Making a bootstrap see the offset charge of a Cooper-pair box with Josephson energy −cos φ − 3 cos 4φ

An island has H = 4(n − g)² + V in units of e²/2C, with V = −cos φ − 3 cos 4φ and offset charge g = 0.5. The phase has period 2π, and n = −i d/dφ counts Cooper pairs, with no cut-off. Bound the ground energy E₀.

Bounds, including those on the charging energy, ε and the shift, are rounded outwards (lower ones down, upper ones up). Gaps and percentages come from the printed numbers.

The charging energy is 4n² − 4n + 1. With u = exp(iφ), n − g has the same commutators as n, so squares alone can't prove more than the ground energy at g = 0. But charges are integers, which makes P = n(n − 1) nonnegative.

Subtracting
  1.9n(n − 1)
leaves the charging energy 2.1n² − 2.1n + 1, which is at least 0.475 for all real n. Its offset can only raise the energy, so E₀ ≥ 0.475 + min ε, where ε is the local energy of any exp F under 2.1n² + V. Take
  F = 0.31 cos φ + 0.08 cos 4φ
  ∂F = −0.31 sin φ − 0.32 sin 4φ
  ε = −0.208425 − 0.349 cos φ + 0.100905 cos 2φ − 0.20832 cos 3φ − 0.312 cos 4φ + 0.20832 cos 5φ + 0.10752 cos 8φ
A sum of squares proves ε ≥ −0.77, so E₀ ≥ −0.295. On the charge states −1, 0, 1, 2,
  H = [9, −0.5, 0, 0; −0.5, 1, −0.5, 0; 0, −0.5, 1, −0.5; 0, 0, −0.5, 9],
and the vector (0.06, 1, 1, 0.06) gives E₀ ≤ 0.471.

Level L imposes ⟨O†O⟩ ≥ 0 on products of up to L of V's exponentials, or up to L − 1 and one charge, and ⟨O†PO⟩ ≥ 0 on products of up to L − 1. The duals are checked exactly. The gap is the distance to the best upper bound, relative to the shift E₀(g) − E₀(0) ≈ 0.588.

L | free moments | lower bound without P | with P | gap | seconds
1 | 10 | −0.61 | −0.44 | 1.4 | 0.02
2 | 32 | −0.194 | 0.354 | 0.070 | 0.07
3 | 56 | −0.1928 | 0.3900 | 0.0092 | 0.3
4 | 80 | −0.1928 | 0.3917 | 0.0063 | 1
5 | 104 | −0.1928 | 0.3917 | 0.0063 | 4
6 | 128 | −0.1928 | 0.3918 | 0.0061 | 7
7 | 152 | −0.1928 | 0.3918 | 0.0061 | 11
8 | 176 | −0.1928 | 0.3918 | 0.0061 | 24

A trial state with |n| ≤ 30 gives E₀ ≤ 0.3954. At g = 0, the last bound without P and a similar trial state put E₀(0) in [−0.1928, −0.1927], so the shift lies in [0.5845, 0.5882]. At level 2 the heaviest term with P is about 3.0 O†PO, with O ≈ 1 − 0.1u − 0.1u⁻¹, rounded to tenths and without any smaller terms.

kept at level 3 (selected cases) | lower bound | part of the full gain
no P | −0.1928 | 0%
only ⟨P⟩ ≥ 0 | 0.1433 | 57.7%
⟨O†PO⟩ with up to one exponential | 0.3629 | 95.4%
everything | 0.3900 | 100%

The last optimum without P has ⟨n⟩ = g and ⟨n(n − 1)⟩ = −0.20, which no integer charge allows.

As the offset varies:

g | E₀, from level 3 and a trial state
0.1 | [−0.157586, −0.157580]
0.2 | [−0.054461, −0.054452]
0.3 | [0.106941, 0.106960]
0.4 | [0.2920, 0.2935]